The Hartree–Fock weight in H₂SiOH⁺, from energy moments

H₂SiOH⁺ has a symmetric H₂Si–O unit in the yz plane, with z pointing from Si to O, and H′ turned about z by τ from the +y side. It has Si–H = 1.47 Å, Si–O = 1.59 Å, O–H′ = 0.97 Å, ∠HSiO = 117°, ∠SiOH′ = 131° and τ = 0°. Ĥ is the Coulomb Hamiltonian of 8 electrons (16 more are frozen) in 8 orbitals: 8a′² 9a′² 2a″² 10a′² of Hartree–Fock (RHF) in cc-pVDZ, and the span of their 4 most occupied MP2 natural virtuals. Its rounded integrals define a finite-basis problem, not the continuum one. Energies are in mEh, with totals counted from E(RHF) = −365.277 Eh. The Fock levels are 8a′ −899 (36% on Si), 9a′ −826 (51% on O), 2a″ −788 (90% on O), 10a′ −746 (49% on H), 11a′ 128 (54% on H), 12a′ 302 (68% on Si), 3a″ 325 and 13a′ 574. Percentages are uncertified weights of orbitals on sets of like atoms and, below, of vectors in excitations i → a of the RHF determinant (only the largest are listed).

ψ is the lowest of 924 ¹A′ states (in Cs), with energy E₀. Bound w = |⟨Φ|ψ⟩|², for the RHF determinant Φ, from its Lanczos coefficients a_k (diagonal) and b_k, which encode its energy moments, and a sharp floor under the second level. Bounds are rounded outwards. Widths are taken from the printed bounds; other table entries, intermediate steps and diagnostics use unrounded values.

As exceptions, (V/D)², the share of the variance and the share of the slack come from the printed numbers.

The second ¹A′ level (61% 10a′ → 11a′), rounded down, is β = 530. A verified Cholesky factorization of Ĥ − β plus a rank-one term proves that only ψ lies below it (this step needs the whole matrix, and is not timed below). So w is Φ's whole weight below 530. These are the heaviest excitations in ψ, each with the norm V and mean energy D of its part of ĤΦ, and the first-order weight (V/D)² (all uncertified):
excitation | coupling V | energy D | (V/D)² | weight in ψ
2a″² → 3a″² | 150 | 1504 | 0.0099 | 0.0067
10a′² → 11a′² | 74 | 1233 | 0.0036 | 0.0040
9a′ 2a″ → 3a″ 13a′ | 140 | 1943 | 0.0052 | 0.0034
2a″ 10a′ → 3a″ 13a′ | 122 | 1890 | 0.0042 | 0.0026
9a′ 2a″ → 12a′ 3a″ | 90 | 1664 | 0.0029 | 0.0018

Their V² make up 52% of the variance, b₁² = 369.96². With a₁ = 0, Cantelli's inequality gives w ≥ 530²/(530² + 369.96²) ≈ 0.672. Next, a₂ = 2171.19, so the Ritz values are 1085.595 ∓ √(1085.595² + 369.96²) = −61.31 and 2232.50. As E₀ is below the first, averaging (Ĥ − 2232.50)² in Φ gives w ≤ (369.96² + 2232.50²)/2293.81² ≈ 0.974 (Gauss). For the other side, the pivots of the Lanczos matrix minus β start from d₁ = −530, with d₂ = 2171.19 − 530 + 369.96²/530 = 1899.4. Closing the chain with a* = β + b₂²/d₂ = 530 + 679.89²/1899.4 = 773.4 makes β an eigenvalue, with the levels −80.1, 530 and 2494.6 (Gauss–Radau) and the lowest eigenvector (1, −0.2164, 0.1724). No spectrum with these moments has less weight below β (Chebyshev–Markov–Stieltjes), so w ≥ 1/(1 + 0.2164² + 0.1724²) ≈ 0.928.

Repeating this for 8 steps (6 ms to find a_k and b_k), the lowest levels also enclose E₀ (Lehmann, Ritz). The last column uses the uncertified w = 0.96543:
k | a_k | b_k | d_k | a* | E₀ ≥ | E₀ ≤ | w ≥ | w ≤ | width/(1 − w)
1 | 0 | 370 | −530 | 272 | −258.3 | 0 | 0.672 | 1 | 9.5
2 | 2171 | 680 | 1899 | 773 | −80.1 | −61.3 | 0.928 | 0.974 | 1.3
3 | 3169 | 1299 | 2396 | 1234 | −68.4 | −65.3 | 0.9592 | 0.9685 | 0.27
4 | 2713 | 1205 | 1479 | 1512 | −67.10 | −66.38 | 0.9635 | 0.9664 | 0.084
5 | 4063 | 1546 | 2551 | 1468 | −66.73 | −66.57 | 0.96505 | 0.96580 | 0.022
6 | 3052 | 1700 | 1585 | 2353 | −66.681 | −66.628 | 0.96529 | 0.96559 | 0.0087
7 | 3907 | 1392 | 1554 | 1776 | −66.666 | −66.651 | 0.965382 | 0.965475 | 0.0027
8 | 3738 | 1534 | 1962 | 1729 | −66.6606 | −66.6567 | 0.965416 | 0.965445 | 0.00084

At k = 3, 67% of the slack is in the lower bound, whose spectrum puts 0.014 at 530. The true second level has 1.3×10⁻⁵, and the heaviest excited levels have 0.0021 at 1095 (37% 10a′² → 11a′²), 0.0022 at 1384 (9.4% 8a′² → 11a′²) and 0.0049 at 2254 (6.4% 8a′² → 13a′²), uncertified. Lowering β to 232 or 53 would leave w ≥ 0.939 or 0.834. Knowing E₀ = −66.66 would give Eckart's w ≥ 530/596.66 ≈ 0.888, and Gordon's w ≤ 1/(1 + (66.66/369.96)²) ≈ 0.969, and then [0.9601, 0.9664] at k = 2, [0.9644, 0.9657] at k = 3 and [0.96522, 0.96551] at k = 4.

Varying Si–O, with new orbitals each time:
Si–O | b₁ | a₂ | b₂ | β | w ≥ (Cantelli) | w at k = 2 | w later | heaviest excitation
1.40 Å | 350 | 2090 | 664 | 553 | 0.714 | [0.934, 0.975] | [0.9646, 0.9670] at k = 4 | 0.63% 2a″² → 3a″²
1.59 Å | 370 | 2171 | 680 | 530 | 0.672 | [0.928, 0.974] | [0.9635, 0.9664] at k = 4 | 0.67% 2a″² → 3a″²
1.90 Å | 442 | 2340 | 817 | 386 | 0.432 | [0.862, 0.968] | [0.9539, 0.9559] at k = 5 | 0.57% 2a″² → 3a″²
2.10 Å | 458 | 2310 | 854 | 266 | 0.252 | [0.777, 0.965] | [0.9451, 0.9496] at k = 5 | 0.56% 10a′² → 11a′²
2.50 Å | 456 | 2217 | 979 | 101 | 0.046 | [0.460, 0.963] | [0.8852, 0.8893] at k = 9 | 7.0% 10a′² → 11a′²